Quantum free energy of an octic well at T = 1/4

With ħ and Boltzmann's constant 1, H = p²/2 + V on the whole line, and V = (1/8)x⁸. Bound F = −T ln Z, where Z = tr e^(−H/T).

Bounds are rounded outwards (lower ones down, upper ones up), and the gaps between them come from the printed numbers, unless stated otherwise.

Take a Gaussian state centred at 0 with variances 3/10 in x and 5/6 in p. By Wick, ⟨x⁸⟩ ≈ 0.8505, so ⟨H⟩ ≈ 0.4167 + 0.1063 ≈ 0.5230. The variances' product is (n + ½)² = 1/4, and that Bose occupation n gives the entropy S = (n + 1)ln(n + 1) − n ln n = 0. Any state has ⟨H⟩ − TS ≥ F (Gibbs–Bogoliubov), so F ≤ 0.5230.

Oscillator states |n⟩ of frequency 5/3 have ⟨H⟩ ≈ 0.070875n⁴ + 0.14175n³ + 0.35438n² + 1.1168n + 0.52298, whose lowest values are 0.523, 2.207, 6.442, 16.631, 37.876. By Peierls's inequality their Boltzmann factors sum to at most Z, so all those with n ≤ 39 together give F ≤ 0.5227.

From below, V = (32/125)x² − 96/625 + P with P = ((1/8)x⁴ + (1/5)x² + 6/25)(x² − 4/5)² ≥ 0. Dropping P lowers every level, and leaves a harmonic well with floor −96/625 and ω² = 64/125. The floor plus T ln(2 sinh(ω/2T)), about −0.15360 + 0.34306, gives F ≥ 0.1894.

Golden–Thompson, tr e^(A+B) ≤ tr e^A e^B, puts F above its classical value: Z ≤ √(T/2π) ∫e^(−V/T). The first factor is 0.1995, and interval arithmetic puts the integral at most 2.054, so F ≥ 0.2230. Keeping ω²x²/2 with the kinetic energy, for ω = 1, Mehler's kernel gives Z ≤ √(ω/(2π sinh(ω/T))) ∫exp((κx² − V)/T) with κ = ω²/2 − Tω tanh(ω/2T) ≈ 0.2590. The first factor is 0.07637, and with κ unrounded the integral is at most 3.2714, so F ≥ 0.3467.

Jensen's inequality for paths about their centroid (Feynman–Hibbs) smears V with variance 1/(12T) = 1/3 into (1/8)x⁸ + (7/6)x⁶ + (35/12)x⁴ + (35/18)x² + 35/216. The same formula then bounds Z from below, with an integral of at least 0.3010, so F ≤ 0.7032. Binding paths to their centroid with frequency ω = 5/3 (Feynman–Kleinert) cuts the variance to v = (T/ω²)(u coth u − 1) ≈ 0.21076, where u = ω/2T, and adds T ln(sinh u/u) − ω²v/2 ≈ 0.06601. The potential is then about 0.1250x⁸ + 0.7377x⁶ + 1.166x⁴ + 0.4915x² + 0.09191. Unrounded, it gives an integral of at least 0.6391, so F ≤ 0.5150.

Another split, picked for its gap in a larger basis, is V = (27/16)x² − 243/128 + P with P = ((1/8)x⁴ + (3/8)x² + 27/32)(x² − 3/2)². Now keep P, and let Π project on the harmonic well's lowest states. The levels of ΠHΠ bound F from above. Replacing P by the smaller PΠ(ΠPΠ)⁻¹ΠP (Bazley–Fox) bounds it from below, and changes only finitely many harmonic levels, so the rest sum exactly. Gaps are relative to the estimated mean energy above V's minimum, Δ ≈ 0.471.
states | F ≥ | F ≤ | gap/Δ | time
2 | 0.398 | 0.531 | 28% | <0.01 s
4 | 0.436 | 0.519 | 18% | <0.01 s
6 | 0.445 | 0.472 | 5.7% | <0.01 s
8 | 0.4597 | 0.4691 | 2.0% | <0.01 s
12 | 0.4620 | 0.4642 | 0.47% | <0.01 s
16 | 0.46313 | 0.46370 | 0.12% | <0.01 s
24 | 0.463286 | 0.463345 | 0.013% | <0.01 s
With 16 states the first levels lie in [0.4643, 0.4649], [1.800, 1.803], [3.87, 3.90], [6.54, 6.59], [9.71, 9.88]. With the first split, 12 states would leave an unrounded gap of 19% of Δ.

These are the bounds on F over a range of temperatures, with each simple method's parameters chosen anew.
T | harmonic: F ≥ | classical: F ≥ | Mehler: F ≥ | 24 states | Gaussian: F ≤ | Peierls: F ≤ | Hibbs: F ≤ | Kleinert: F ≤
1 | −0.334 | 0.025 | 0.105 | [0.203, 0.205] | 0.351 | 0.319 | 0.234 | 0.225
1/2 | 0.079 | 0.229 | 0.326 | [0.430, 0.431] | 0.508 | 0.504 | 0.499 | 0.468
1/4 | 0.189 | 0.223 | 0.346 | [0.463, 0.464] | 0.523 | 0.523 | 0.704 | 0.515
1/8 | 0.205 | 0.165 | 0.316 | [0.464, 0.465] | 0.523 | 0.523 | 3.068 | 0.522
1/16 | 0.206 | 0.109 | 0.287 | [0.464, 0.465] | 0.523 | 0.523 | 41.828 | 0.523